Which cubic operators a lower bound can do without

Example 1: the cyanomethyl radical with its C2–N bond stretched to 1.60 Å, in 6-31G

The cyanomethyl radical (C₂H₂N, SMILES [CH2]C#N, with its heavy atoms numbered from the left), with its C2–N bond stretched from 1.16 to 1.60 Å. Its nuclei are fixed at these points, in Å:
C1 0 0 −1.32
C2 0 0 0.034
N 0 0 1.634
H4 0 −0.927 −1.864
H5 0 0.927 −1.864
We keep 15 electrons in 28 localized ROHF/6-31G orbitals of the doublet, and freeze 6 core electrons. Filled in Hartree–Fock: 1 = σ(C1–C2), 2 = πx(C1–C2), 3 = σ(C1–H4), 4 = σ(C1–H5), 5 = σ(C2–N), 6 = πy(C2–N), 7 = s(N). Half filled: 8 = px(N). Empty: 9 = σ*(C1–C2), 10 = πx*(C1–C2), 11 = σ*(C1–H4), 12 = σ*(C1–H5), 13 = σ*(C2–N), 14 = πy*(C2–N). Outer (empty, and beyond the valence shells): 15–18 = s, px, py, pz on C1; 19–22 = s, px, py, pz on C2; 23–26 = s, px, py, pz on N; 27 = s on H4; 28 = s on H5.

H is the Hamiltonian in these orbitals, defined by its integrals rounded to doubles, and E₀ is its lowest doublet energy, in this finite basis and not the continuum. Energies are in millihartree, measured from the Hartree–Fock energy, rounded to −131.09224 hartree. Hartree–Fock means the solution that our iterations reach, which need not be the lowest. Bounds are proved, rounding errors included, and other numbers are only computed. The bounds are rounded outwards, and the windows between them come from the printed numbers. A solve can stop short of its optimum, usually by under 0.1 millihartree, so two solves of the same program can differ slightly.

A lower bound L comes from a semidefinite program that writes H − L as a sum of squares, plus terms that vanish at this electron number and spin. The P, Q and G conditions supply the squares O†O in which O is a sum of terms a_p a_q (P), of terms a†_p a†_q (Q), or of terms a†_p a_q and a constant (G). The T2′ condition supplies (C + u)†(C + u) + (C + v)(C + v)†, whose three-body parts cancel. Here C is a sum of cubic terms a†_p a_q a_r, and u and v are sums of single annihilators. We take the state with S_z = S, and use the terms of T2′ that change S_z by ½. The dual program minimizes the energy over one- and two-electron density matrices that give the vanishing terms a zero mean and no allowed square a negative one. No real state need have these relaxed density matrices. A square's mean is a quadratic form in its coefficients, so each condition says that this form's matrix has no negative eigenvalue. To write it, we normal-order the terms with respect to Hartree–Fock, and count distinct products of spin-orbital operators as orthonormal.

An upper bound comes from a trial state, for which we try two or more choices of orbitals and starting point, suggested by a rough solve with T2′, and keep the most promising. Apart from the bound, we compute the state's second-order perturbation correction, from a random sample of its terms if there are too many to sum.

A selected-CI trial state of about 500,000 determinants in localized orbitals gives E₀ ≤ −342.3, and second-order perturbation theory would lower its energy by 6.2. P, Q and G give E₀ ≥ −450.2, so the window between the bounds is 107.9 wide.

The whole T2′ matrix has rows for 28³ = 21952 index triples pqr. It gives E₀ ≥ −354.6, a window of 12.3. We now shrink it. Each round tries removing each of several sets of triples, solves again, and keeps the removal that loses least per triple. We stop after 11 rounds, or sooner if we have lost 40% of the whole matrix's gain or have fewer than four candidates.

We sort the orbitals into classes: π = 2, 6 (filled π); Π = 10, 14 (empty π); f = 1, 3–5, 7 (other filled); h = 8 (half filled); e = 9, 11–13, 15–28 (other empty). A pattern such as e†πe stands for the terms a†_p a_q a_r with p in e, one of q and r in π and the other in e, and ∗ is any orbital.

Two measures of a set come from the present certificate, before any new solve. Its weight is its share of the squared coefficients of all the cubic terms. Its deletion cost is the mean that the squares would have at the relaxed density matrices, where they now vanish, if we just deleted those terms.

We consider the patterns with at most one ∗. A round's candidates are those that hold between 5% and 60% of the remaining triples, counting as one any that would remove the same triples. We measure them all, or a random 50 if there are more. If there are more than eight, we try the five with the lowest ratio of deletion cost to (triples removed)^1.5, and three others at random.

Round 1, with 21952 triples. We try 8 of the 17 candidates.
set | triples | weight | deletion cost
π†e∗ | 1368 | 1.9% | 38.6
e†Πe | 1296 | 8.7% | 3.7
e†ee | 5832 | 21% | 9.5
e†e∗ | 12312 | 65% | 39.4
∗†πe | 2016 | 11% | 19.0
∗†Πe | 2016 | 10% | 47.4
∗†fe | 5040 | 29% | 28.3
∗†ee | 9072 | 22% | 50.9
Losses (here and below, from the unrounded bounds), smallest first: e†ee 1.9, e†Πe 1.9, π†e∗ 4.0, ∗†πe 5.2, ∗†Πe 7.2, ∗†ee 7.3, ∗†fe 10.6, e†e∗ 18.5.
We remove e†ee, which leaves E₀ ≥ −356.5, a window of 14.2.

Round 2, with 16120 triples. We try 8 of the 19 candidates.
set | triples | weight | deletion cost
Π†e∗ | 1368 | 2.4% | 7.1
f†fe | 900 | 1.4% | 1.8
f†e∗ | 3420 | 2.1% | 28.2
e†Πe | 1296 | 8.6% | 3.4
e†Π∗ | 1944 | 11% | 12.7
e†e∗ | 6480 | 64% | 33.6
∗†fe | 5040 | 40% | 24.0
∗†ee | 3240 | 0.5% | 20.1
Losses, smallest first: f†fe 1.6, e†Πe 2.1, Π†e∗ 2.6, ∗†ee 5.3, e†Π∗ 9.0, f†e∗ 9.9, ∗†fe 14.6, e†e∗ 16.6.
We remove e†Πe, which leaves E₀ ≥ −358.6, a window of 16.3.

Round 3, with 14824 triples. We try 8 of the 16 candidates.
set | triples | weight | deletion cost
π†e∗ | 1368 | 1.0% | 15.7
f†fe | 900 | 1.6% | 2.2
f†ee | 1620 | 0.3% | 15.7
e†fe | 3240 | 41% | 22.2
e†e∗ | 5184 | 61% | 32.7
∗†fe | 5040 | 45% | 25.8
∗†he | 1008 | 6.6% | 6.7
∗†ee | 3240 | 0.6% | 19.6
Losses, smallest first: f†fe 1.7, ∗†he 3.5, π†e∗ 4.0, f†ee 4.3, ∗†ee 5.6, e†fe 9.7, e†e∗ 14.5, ∗†fe 15.8.
We remove ∗†ee, which leaves E₀ ≥ −364.3, a window of 22.0.

Round 4, with 11584 triples. We try 8 of the 18 candidates.
set | triples | weight | deletion cost
π†e∗ | 720 | 0.8% | 5.8
f†fe | 900 | 2.1% | 2.4
f†e∗ | 1800 | 2.3% | 7.6
e†πe | 1296 | 14% | 7.3
e†fe | 3240 | 44% | 30.5
e†e∗ | 5184 | 63% | 43.7
∗†ff | 700 | 6.0% | 63.5
∗†fe | 5040 | 49% | 35.7
Losses, smallest first: f†fe 2.3, π†e∗ 2.7, e†πe 4.5, f†e∗ 5.5, e†fe 14.5, ∗†fe 21.2, ∗†ff 22.3, e†e∗ 23.2.
We remove f†fe, which leaves E₀ ≥ −366.6, a window of 24.3.

Round 5, with 10684 triples. We try 8 of the 20 candidates.
set | triples | weight | deletion cost
π†e∗ | 720 | 0.8% | 5.8
e†πe | 1296 | 15% | 7.9
e†Π∗ | 648 | 2.6% | 10.1
e†fe | 3240 | 43% | 29.3
e†e∗ | 5184 | 65% | 42.6
∗†πe | 2016 | 17% | 17.0
∗†Πe | 720 | 0.4% | 8.6
∗†fe | 4140 | 47% | 31.9
Losses, smallest first: π†e∗ 2.9, ∗†Πe 4.3, e†πe 4.6, ∗†πe 8.5, e†Π∗ 9.9, e†fe 15.9, ∗†fe 18.9, e†e∗ 25.1.
We remove e†πe, which leaves E₀ ≥ −371.2, a window of 28.9.

Round 6, with 9388 triples. We try 8 of the 21 candidates.
set | triples | weight | deletion cost
f†Π∗ | 540 | 1.6% | 7.4
f†e∗ | 900 | 0.2% | 5.7
e†π∗ | 648 | 1.4% | 32.3
e†fe | 3240 | 53% | 32.7
e†e∗ | 3888 | 60% | 37.1
∗†Πf | 560 | 4.5% | 18.2
∗†fe | 4140 | 57% | 35.5
∗†he | 1008 | 8.3% | 7.4
Losses, smallest first: f†e∗ 3.5, ∗†he 3.9, f†Π∗ 5.2, ∗†Πf 9.8, e†π∗ 17.3, e†fe 17.6, e†e∗ 20.5, ∗†fe 20.9.
We remove ∗†he, which leaves E₀ ≥ −375.1, a window of 32.8.

Round 7, with 8380 triples. We try 8 of the 18 candidates.
set | triples | weight | deletion cost
π†f∗ | 510 | 3.8% | 12.5
π†e∗ | 648 | 1.6% | 5.5
Π†e∗ | 648 | 5.7% | 10.1
f†π∗ | 540 | 6.2% | 4.7
f†e∗ | 720 | 0.2% | 4.1
e†fe | 3240 | 59% | 33.7
e†f∗ | 4590 | 63% | 118
∗†fe | 4140 | 65% | 36.8
Losses, smallest first: f†e∗ 2.9, π†e∗ 3.5, f†π∗ 3.5, π†f∗ 3.6, Π†e∗ 5.1, e†fe 18.3, ∗†fe 21.7, e†f∗ 50.7.
We remove f†e∗, which leaves E₀ ≥ −378.1, a window of 35.8.

Round 8, with 7660 triples. We try 8 of the 13 candidates.
set | triples | weight | deletion cost
π†e∗ | 648 | 1.7% | 5.9
Π†f∗ | 510 | 5.9% | 33.8
Π†e∗ | 648 | 6.6% | 11.1
e†Π∗ | 648 | 2.9% | 9.0
e†fe | 3240 | 58% | 30.9
e†f∗ | 4590 | 62% | 115
∗†πf | 560 | 7.3% | 51.7
∗†fe | 4140 | 65% | 34.6
Losses, smallest first: π†e∗ 3.7, Π†e∗ 5.5, e†Π∗ 9.7, Π†f∗ 13.6, e†fe 17.2, ∗†fe 21.2, ∗†πf 22.6, e†f∗ 51.1.
We remove ∗†fe, which leaves E₀ ≥ −399.2, a window of 56.9.

Of the 95.6 that the whole matrix gains over P, Q and G, 73% of the triples keep 98%, 53% of the triples keep 90% and 16% of the triples keep 53%.

Example 2: Br···H···OCH₃ with H1 1.52 Å from Br and 1.36 Å from O (doublet), in the valence orbitals of 6-31G

The definitions and methods carry over from above, with every symbol now referring to this example.

The reacting complex Br···H···OCH₃, with H1 1.52 Å from Br and 1.36 Å from O, in a straight line. Its nuclei are fixed at these points, in Å:
H1 0.342 −0.419 0
Br 0.02 1.067 0
O 0.629 −1.748 0
C −0.573 −2.478 0
H5 −0.296 −3.53 0
H6 −1.174 −2.269 0.892
H7 −1.174 −2.269 −0.892
We keep 21 electrons in 16 localized ROHF/6-31G valence orbitals of the doublet, freeze 32 core electrons and leave out everything beyond the span of the intrinsic atomic orbitals (built on a minimal ANO-RCC basis). Filled in Hartree–Fock: 1 = σ(H1–Br), 2 = s(Br), 3 = p(Br), 4 = pz(Br), 5 = s(O), 6 = pz(O), 7 = σ(O–C), 8 = σ(C–H5), 9 = σ(C–H6), 10 = σ(C–H7). Half filled: 11 = p(O). Empty: 12 = σ*(H1–Br), 13 = σ*(O–C), 14 = σ*(C–H5), 15 = σ*(C–H6), 16 = σ*(C–H7).

Energies are in millihartree, measured from the Hartree–Fock energy, rounded to −2686.97626 hartree.

A selected-CI trial state of about 400,000 determinants in localized orbitals gives E₀ ≤ −121.4, and second-order perturbation theory would lower its energy by 0.01. P, Q and G give E₀ ≥ −161.5, so the window between the bounds is 40.1 wide.

The whole T2′ matrix has rows for 16³ = 4096 index triples pqr. It gives E₀ ≥ −122.6, a window of 1.2. We now shrink it.

The sets are built from these groups of orbitals. A group's change in occupation is the sum of |occupation − Hartree–Fock occupation| over its orbitals.
group | orbitals | change in occupation in the trial state
σ(H1–Br) | 1, 12 | 0.078
filled(Br) | 2–4 | 0.007
filled(O) | 5, 6 | 0.011
σ(O–C) | 7, 13 | 0.062
C–H bonds | 8–10, 14–16 | 0.143
p(O) | 11 | 0.017

We consider the sets of triples with at least k indices in a union of up to k groups, for k = 1, 2 or 3.

Round 1, with 4096 triples. We try 8 of the 45 candidates.
set | triples | weight | deletion cost
(a) at least two indices in filled(Br) | 378 | 23% | 1.4
(b) at least one index in filled(Br) | 1899 | 31% | 2.9
(c) at least one index in filled(O) | 1352 | 22% | 15.2
(d) at least two indices in filled(Br) ∪ filled(O) | 950 | 36% | 9.6
(e) at least two indices in filled(Br) ∪ C–H bonds | 2430 | 52% | 56.3
(f) all three indices in filled(O) ∪ C–H bonds | 512 | 16% | 48.7
(g) at least two indices in C–H bonds ∪ p(O) | 1666 | 36% | 67.3
(h) all three indices in filled(O) ∪ C–H bonds ∪ p(O) | 729 | 22% | 53.0
Losses (here and below, from the unrounded bounds), smallest first: (a) 0.07, (b) 1.1, (d) 2.4, (c) 11.2, (f) 15.3, (h) 18.2, (e) 26.8, (g) 30.6.
We remove (a), which leaves E₀ ≥ −122.6, a window of 1.2.

Round 2, with 3718 triples. We try 8 of the 41 candidates.
set | triples | weight | deletion cost
(a) at least one index in σ(H1–Br) | 1298 | 58% | 16.6
(b) at least one index in filled(Br) | 1521 | 5.0% | 1.5
(c) at least one index in filled(O) | 1298 | 22% | 25.3
(d) all three indices in C–H bonds | 216 | 7.7% | 45.2
(e) at least two indices in σ(H1–Br) ∪ C–H bonds | 2048 | 58% | 67.1
(f) at least two indices in filled(Br) ∪ C–H bonds | 2052 | 49% | 56.1
(g) all three indices in filled(Br) ∪ σ(O–C) ∪ C–H bonds | 1088 | 22% | 68.0
(h) all three indices in filled(O) ∪ σ(O–C) ∪ C–H bonds | 1000 | 29% | 76.7
Losses, smallest first: (b) 1.1, (a) 9.8, (c) 11.9, (d) 12.6, (g) 24.3, (f) 26.7, (h) 29.6, (e) 32.2.
We remove (b), which leaves E₀ ≥ −123.7, a window of 2.3.

Round 3, with 2197 triples. We try 8 of the 30 candidates.
set | triples | weight | deletion cost
(a) at least one index in σ(H1–Br) | 866 | 58% | 14.1
(b) at least one index in filled(O) | 866 | 22% | 29.4
(c) at least one index in σ(O–C) | 866 | 33% | 33.2
(d) at least two indices in C–H bonds | 972 | 51% | 54.0
(e) at least two indices in σ(H1–Br) ∪ σ(O–C) | 496 | 24% | 32.0
(f) all three indices in C–H bonds ∪ p(O) | 343 | 14% | 49.9
(g) at least two indices in C–H bonds ∪ p(O) | 1225 | 59% | 77.5
(h) all three indices in σ(H1–Br) ∪ filled(O) ∪ σ(O–C) | 216 | 30% | 38.2
Losses, smallest first: (h) 7.4, (a) 9.5, (b) 11.8, (e) 12.8, (f) 15.3, (c) 23.5, (d) 26.8, (g) 31.3.
We remove (a), which leaves E₀ ≥ −133.2, a window of 11.8.

Round 4, with 1331 triples. We try 8 of the 16 candidates.
set | triples | weight | deletion cost
(a) at least one index in filled(O) | 602 | 26% | 22.6
(b) at least one index in σ(O–C) | 602 | 49% | 23.7
(c) all three indices in C–H bonds | 216 | 28% | 42.3
(d) at least two indices in C–H bonds | 756 | 57% | 50.0
(e) at least two indices in filled(O) ∪ p(O) | 243 | 19% | 9.7
(f) at least two indices in σ(O–C) ∪ p(O) | 243 | 27% | 29.9
(g) all three indices in C–H bonds ∪ p(O) | 343 | 38% | 49.5
(h) all three indices in filled(O) ∪ C–H bonds ∪ p(O) | 729 | 51% | 50.5
Losses, smallest first: (e) 3.5, (a) 7.8, (f) 7.8, (c) 13.7, (g) 15.5, (b) 18.1, (h) 18.3, (d) 25.1.
We remove (a), which leaves E₀ ≥ −141.0, a window of 19.6.

Of the 38.9 that the whole matrix gains over P, Q and G, 54% of the triples keep 97% and 18% of the triples keep 53%.

Example 3: NiClH with its Ni–H bond stretched to 3.05 Å (triplet), in 6-31G

The definitions and methods carry over from above, with every symbol now referring to this example.

NiClH, bent to 120°, with its Ni–H bond stretched from 1.52 to 3.05 Å. Its nuclei are fixed at these points, in Å:
Ni 0.089 −0.732 0
Cl 0 1.346 0
H −2.485 −2.369 0
We keep 18 electrons in 28 localized ROHF/6-31G orbitals of the triplet, and freeze 28 core electrons. Filled in Hartree–Fock: 1 = dyz(Ni), 2 = dxz(Ni), 3 = d(Ni), 4 = σ(Ni–H), 5 = s(Cl), 6 = p(Cl), 7 = p′(Cl), 8 = pz(Cl). Half filled: 9 = d′(Ni), 10 = d′′(Ni). Empty: 11 = σ*(Ni–H). Outer (empty, and beyond the valence shells): 12–23 = s, px, py, pz, px′, py′, pz′, dxy, dyz, dz², dxz, dx²−y² on Ni; 24–27 = s, px, py, pz on Cl; 28 = s on H.

H is the Hamiltonian in these orbitals, defined by its integrals rounded to doubles, and E₀ is its lowest triplet energy, in this finite basis and not the continuum. Energies are in millihartree, measured from the Hartree–Fock energy, rounded to −1966.56872 hartree.

A selected-CI trial state of about 2 million determinants in localized orbitals gives E₀ ≤ −235.5, and second-order perturbation theory would lower its energy by 2.1. P, Q and G give E₀ ≥ −317.7, so the window between the bounds is 82.2 wide.

The whole T2′ matrix has rows for 28³ = 21952 index triples pqr. It gives E₀ ≥ −248.1, a window of 12.6. We now shrink it.

We sort the orbitals into classes: n = 1–3, 5–8 (filled, on one atom); f = 4 (other filled); h = 9, 10 (half filled); e = 11–28 (empty). A pattern such as e†ne stands for the terms a†_p a_q a_r with p in e, one of q and r in n and the other in e, and ∗ is any orbital.

We consider the patterns with at most one ∗.

Round 1, with 21952 triples. We try 8 of the 15 candidates.
set | triples | weight | deletion cost
n†n∗ | 2401 | 24% | 217
n†ee | 2268 | 0.3% | 14.5
n†e∗ | 4788 | 9.3% | 100
e†ne | 4536 | 27% | 20.5
e†ee | 5832 | 17% | 20.5
e†e∗ | 12312 | 60% | 73.6
∗†nn | 1372 | 12% | 135
∗†ee | 9072 | 18% | 52.9
Losses (here and below, from the unrounded bounds), smallest first: n†ee 2.1, e†ee 2.8, ∗†ee 6.5, e†ne 7.2, n†e∗ 9.1, e†e∗ 18.7, n†n∗ 20.1, ∗†nn 20.6.
We remove e†ee, which leaves E₀ ≥ −250.8, a window of 15.3.

Round 2, with 16120 triples. We try 8 of the 17 candidates.
set | triples | weight | deletion cost
n†n∗ | 2401 | 26% | 182
n†e∗ | 4788 | 3.3% | 26.0
h†e∗ | 1368 | 1.0% | 12.6
e†nn | 882 | 1.2% | 52.3
e†ne | 4536 | 39% | 25.4
e†e∗ | 6480 | 57% | 45.3
∗†ne | 7056 | 43% | 40.7
∗†ee | 3240 | 0.5% | 20.5
Losses, smallest first: ∗†ee 3.7, h†e∗ 3.8, n†e∗ 10.2, e†ne 10.5, e†e∗ 16.0, e†nn 18.9, ∗†ne 21.4, n†n∗ 21.6.
We remove ∗†ee, which leaves E₀ ≥ −254.6, a window of 19.1.

Round 3, with 12880 triples. We try 8 of the 19 candidates.
set | triples | weight | deletion cost
n†e∗ | 2520 | 5.3% | 13.4
h†e∗ | 720 | 0.9% | 7.9
e†ne | 4536 | 41% | 26.1
e†he | 1296 | 10% | 7.1
e†h∗ | 1944 | 12% | 60.6
e†e∗ | 6480 | 57% | 47.0
∗†ne | 7056 | 47% | 45.3
∗†he | 2016 | 11% | 17.6
Losses, smallest first: h†e∗ 3.3, e†he 3.8, n†e∗ 7.6, ∗†he 7.7, e†ne 11.3, e†e∗ 17.2, ∗†ne 22.8, e†h∗ 30.8.
We remove e†ne, which leaves E₀ ≥ −265.8, a window of 30.3.

Round 4, with 8344 triples. We try 8 of the 21 candidates.
set | triples | weight | deletion cost
n†he | 504 | 0.3% | 1.1
n†e∗ | 2520 | 29% | 17.5
h†ne | 504 | 0.7% | 0.89
h†n∗ | 686 | 3.5% | 21.3
e†n∗ | 1638 | 3.6% | 81.5
e†he | 1296 | 22% | 8.3
∗†ne | 2520 | 30% | 20.4
∗†he | 2016 | 24% | 21.4
Losses, smallest first: h†ne 1.6, n†he 1.8, e†he 3.5, h†n∗ 8.3, ∗†he 8.6, n†e∗ 11.1, ∗†ne 11.5, e†n∗ 37.4.
We remove e†he, which leaves E₀ ≥ −269.4, a window of 33.9.

Round 5, with 7048 triples. We try 8 of the 22 candidates.
set | triples | weight | deletion cost
n†ne | 1764 | 42% | 19.9
n†he | 504 | 0.6% | 1.1
n†h∗ | 756 | 5.5% | 13.4
n†e∗ | 2520 | 43% | 18.8
f†e∗ | 360 | 2.1% | 6.6
h†ne | 504 | 2.0% | 1.3
e†h∗ | 648 | 3.2% | 45.3
∗†ne | 2520 | 45% | 22.2
Losses, smallest first: f†e∗ 1.5, n†he 2.0, h†ne 2.2, n†h∗ 8.1, n†ne 10.3, n†e∗ 11.4, ∗†ne 12.6, e†h∗ 26.7.
We remove n†he, which leaves E₀ ≥ −271.4, a window of 35.9.

Round 6, with 6544 triples. We try 8 of the 21 candidates.
set | triples | weight | deletion cost
n†nn | 343 | 5.9% | 18.6
n†ne | 1764 | 41% | 18.6
n†n∗ | 2401 | 60% | 67.5
n†e∗ | 2016 | 42% | 17.1
f†n∗ | 343 | 1.4% | 2.1
h†ne | 504 | 2.5% | 1.7
∗†nh | 784 | 10% | 63.1
∗†ne | 2520 | 45% | 21.1
Losses, smallest first: f†n∗ 1.2, h†ne 2.2, n†nn 6.8, n†ne 9.2, n†e∗ 9.3, ∗†ne 11.6, n†n∗ 22.2, ∗†nh 27.7.
We remove f†n∗, which leaves E₀ ≥ −272.6, a window of 37.1.

Round 7, with 6201 triples. We try 8 of the 19 candidates.
set | triples | weight | deletion cost
n†ne | 1764 | 41% | 18.1
n†e∗ | 2016 | 42% | 16.9
h†ne | 504 | 2.4% | 1.5
h†e∗ | 720 | 4.2% | 11.9
e†nn | 882 | 2.7% | 40.7
e†f∗ | 990 | 20% | 19.0
∗†ne | 2268 | 44% | 19.5
∗†fe | 1008 | 20% | 17.7
Losses, smallest first: h†ne 2.2, ∗†fe 4.1, h†e∗ 4.7, e†f∗ 7.3, n†ne 9.2, n†e∗ 9.6, ∗†ne 11.2, e†nn 25.4.
We remove ∗†fe, which leaves E₀ ≥ −276.8, a window of 41.3.

Of the 69.6 that the whole matrix gains over P, Q and G, 59% of the triples keep 91% and 24% of the triples keep 59%.

Example 4: the aminoxyl radical with its N–H4 bond stretched to 1.40 Å, in 6-31G*

The definitions and methods carry over from above, with every symbol now referring to this example.

The aminoxyl radical (H₂NO, SMILES N[O]), with its N–H4 bond stretched from 1.02 to 1.40 Å. Its nuclei are fixed at these points, in Å:
N 0.048 −0.034 −0.531
O −0.01 0 0.744
H3 −0.12 −0.922 −0.999
H4 −0.138 1.159 −1.238
We keep 13 electrons in 30 localized ROHF/6-31G* orbitals of the doublet, and freeze 4 core electrons. Filled in Hartree–Fock: 1 = σ(N–O), 2 = π(N–O), 3 = σ(N–H3), 4 = σ(N–H4), 5 = s(O), 6 = p(O). Half filled: 7 = π*(N–O). Empty: 8 = σ*(N–O), 9 = σ*(N–H3), 10 = σ*(N–H4). Outer (empty, and beyond the valence shells): 11–19 = s, px, py, pz, dxy, dyz, dz², dxz, dx²−y² on N; 20–28 = s, px, py, pz, dxy, dyz, dz², dxz, dx²−y² on O; 29 = s on H3; 30 = s on H4.

H is the Hamiltonian in these orbitals, defined by its integrals rounded to doubles, and E₀ is its lowest doublet energy, in this finite basis and not the continuum. Energies are in millihartree, measured from the Hartree–Fock energy, rounded to −130.30840 hartree.

A selected-CI trial state of about 500,000 determinants in localized orbitals gives E₀ ≤ −363.9, and second-order perturbation theory would lower its energy by 9.1. P, Q and G give E₀ ≥ −482.5, so the window between the bounds is 118.6 wide.

The whole T2′ matrix has rows for 30³ = 27000 index triples pqr. It gives E₀ ≥ −377.0, a window of 13.1. We now shrink it.

We sort the orbitals into classes: c = 2, 4, 10 (most correlated, with an occupation in the trial state more than 0.06 from Hartree–Fock's); f = 1, 3, 5, 6 (other filled); h = 7 (half filled); e = 8, 9, 11–30 (other empty). A pattern such as e†ce stands for the terms a†_p a_q a_r with p in e, one of q and r in c and the other in e, and ∗ is any orbital.

We consider the patterns with at most one ∗.

Round 1, with 27000 triples. We try 8 of the 12 candidates.
set | triples | weight | deletion cost
f†ee | 1936 | 0.6% | 37.6
f†e∗ | 3344 | 4.4% | 56.1
e†ce | 2904 | 16% | 4.8
e†fe | 3872 | 24% | 14.1
e†f∗ | 4928 | 26% | 139
e†ee | 10648 | 21% | 5.6
∗†fe | 5280 | 29% | 21.5
∗†ee | 14520 | 22% | 60.6
Losses (here and below, from the unrounded bounds), smallest first: e†ee 2.1, e†ce 3.5, f†ee 4.6, e†fe 5.4, f†e∗ 8.7, ∗†ee 8.8, ∗†fe 10.2, e†f∗ 28.7.
We remove e†ee, which leaves E₀ ≥ −379.1, a window of 15.2.

Round 2, with 16352 triples. We try 8 of the 17 candidates.
set | triples | weight | deletion cost
c†ee | 1452 | 0.2% | 7.2
f†ee | 1936 | 0.4% | 21.0
e†ce | 2904 | 21% | 5.8
e†c∗ | 3762 | 24% | 63.0
e†fe | 3872 | 39% | 15.3
e†e∗ | 7744 | 71% | 27.1
∗†ce | 3960 | 23% | 18.4
∗†fe | 5280 | 41% | 18.1
Losses, smallest first: c†ee 2.5, f†ee 4.7, e†ce 6.0, e†fe 12.2, ∗†ce 13.1, ∗†fe 16.5, e†e∗ 19.5, e†c∗ 30.2.
We remove c†ee, which leaves E₀ ≥ −381.6, a window of 17.7.

Round 3, with 14900 triples. We try 8 of the 16 candidates.
set | triples | weight | deletion cost
f†ee | 1936 | 0.2% | 10.5
f†e∗ | 3344 | 1.5% | 19.8
e†ce | 2904 | 25% | 7.8
e†fe | 3872 | 38% | 17.7
e†e∗ | 7744 | 73% | 33.1
∗†ce | 3960 | 27% | 18.1
∗†fe | 5280 | 41% | 21.5
∗†he | 1320 | 11% | 11.9
Losses, smallest first: f†ee 3.8, ∗†he 6.1, e†ce 7.6, f†e∗ 8.9, e†fe 13.6, ∗†ce 13.8, ∗†fe 18.4, e†e∗ 23.9.
We remove f†ee, which leaves E₀ ≥ −385.4, a window of 21.5.

Round 4, with 12964 triples. We try 8 of the 18 candidates.
set | triples | weight | deletion cost
c†f∗ | 672 | 3.8% | 15.4
f†fe | 704 | 1.6% | 2.0
e†ce | 2904 | 25% | 8.9
e†fe | 3872 | 39% | 22.8
e†he | 968 | 9.3% | 3.8
e†e∗ | 7744 | 73% | 40.6
∗†ce | 3960 | 27% | 18.4
∗†fe | 5280 | 43% | 28.3
Losses, smallest first: f†fe 2.2, e†he 3.5, e†ce 8.6, c†f∗ 10.8, ∗†ce 14.3, e†fe 17.3, ∗†fe 22.6, e†e∗ 30.4.
We remove e†ce, which leaves E₀ ≥ −393.9, a window of 30.0.

Round 5, with 10060 triples. We try 8 of the 21 candidates.
set | triples | weight | deletion cost
f†ce | 528 | 0.2% | 2.4
f†c∗ | 684 | 3.1% | 7.0
f†fe | 704 | 2.3% | 2.4
h†e∗ | 836 | 2.9% | 5.2
e†fe | 3872 | 54% | 28.0
e†he | 968 | 13% | 4.5
e†e∗ | 4840 | 66% | 33.7
∗†fe | 5280 | 60% | 34.7
Losses, smallest first: f†ce 1.6, f†fe 2.5, e†he 3.2, h†e∗ 3.9, f†c∗ 5.7, e†fe 18.2, e†e∗ 21.9, ∗†fe 24.9.
We remove f†ce, which leaves E₀ ≥ −395.5, a window of 31.6.

Round 6, with 9532 triples. We try 8 of the 21 candidates.
set | triples | weight | deletion cost
c†fe | 528 | 3.0% | 2.0
f†fe | 704 | 2.4% | 2.7
h†ee | 484 | 0.1% | 0.68
e†cf | 528 | 1.1% | 33.5
e†fe | 3872 | 53% | 27.1
e†e∗ | 4840 | 66% | 32.8
∗†ff | 480 | 6.7% | 90.8
∗†fe | 5280 | 60% | 34.4
Losses, smallest first: h†ee 0.60, c†fe 2.0, f†fe 2.8, e†fe 18.2, e†e∗ 21.8, ∗†fe 25.6, e†cf 28.6, ∗†ff 35.8.
We remove h†ee, which leaves E₀ ≥ −396.1, a window of 32.2.

Round 7, with 9048 triples. We try 8 of the 19 candidates.
set | triples | weight | deletion cost
c†fe | 528 | 3.0% | 2.1
f†fe | 704 | 2.4% | 2.8
f†f∗ | 896 | 11% | 13.7
e†fe | 3872 | 53% | 27.3
e†he | 968 | 13% | 4.8
e†e∗ | 4840 | 66% | 33.2
∗†cf | 720 | 5.5% | 51.6
∗†fe | 5280 | 60% | 34.8
Losses, smallest first: c†fe 1.9, f†fe 2.8, e†he 3.4, f†f∗ 11.1, e†fe 18.3, e†e∗ 22.1, ∗†fe 25.9, ∗†cf 35.9.
We remove e†he, which leaves E₀ ≥ −399.5, a window of 35.6.

Round 8, with 8080 triples. We try 8 of the 13 candidates.
set | triples | weight | deletion cost
c†fe | 528 | 3.4% | 2.0
c†f∗ | 672 | 7.7% | 18.2
c†e∗ | 1056 | 6.0% | 7.8
f†fe | 704 | 3.0% | 3.0
f†f∗ | 896 | 12% | 12.8
f†e∗ | 880 | 3.1% | 5.0
e†fe | 3872 | 62% | 28.9
∗†cf | 720 | 6.8% | 50.8
Losses, smallest first: c†fe 1.9, f†fe 2.9, f†e∗ 4.3, c†e∗ 6.6, f†f∗ 11.3, c†f∗ 13.5, e†fe 18.7, ∗†cf 36.3.
We remove c†fe, which leaves E₀ ≥ −401.5, a window of 37.6.

Round 9, with 7552 triples. We try 8 of the 12 candidates.
set | triples | weight | deletion cost
c†ce | 396 | 2.3% | 3.4
c†e∗ | 528 | 2.6% | 5.8
f†fe | 704 | 3.3% | 3.1
f†f∗ | 896 | 13% | 12.1
f†e∗ | 880 | 3.4% | 5.1
e†c∗ | 858 | 3.1% | 53.2
e†fe | 3872 | 65% | 27.7
∗†cf | 720 | 6.9% | 49.6
Losses, smallest first: f†fe 3.2, c†ce 3.2, c†e∗ 4.6, f†e∗ 4.6, f†f∗ 12.3, e†fe 19.3, e†c∗ 37.2, ∗†cf 37.6.
We remove f†fe, which leaves E₀ ≥ −404.7, a window of 40.8.

Round 10, with 6848 triples. We try 8 of the 13 candidates.
set | triples | weight | deletion cost
c†ce | 396 | 2.6% | 3.6
c†e∗ | 528 | 2.8% | 6.2
h†e∗ | 352 | 4.7% | 5.4
e†cf | 528 | 1.3% | 30.1
e†fe | 3872 | 66% | 26.3
∗†ce | 528 | 3.9% | 6.3
∗†fe | 4048 | 69% | 28.0
∗†he | 352 | 0.9% | 6.0
Losses, smallest first: c†ce 3.6, ∗†he 3.9, h†e∗ 4.3, ∗†ce 5.2, c†e∗ 5.3, e†fe 20.5, ∗†fe 21.6, e†cf 30.1.
We remove e†fe, which leaves E₀ ≥ −425.2, a window of 61.3.

Of the 105.5 that the whole matrix gains over P, Q and G, 61% of the triples keep 98%, 48% of the triples keep 92% and 11% of the triples keep 54%.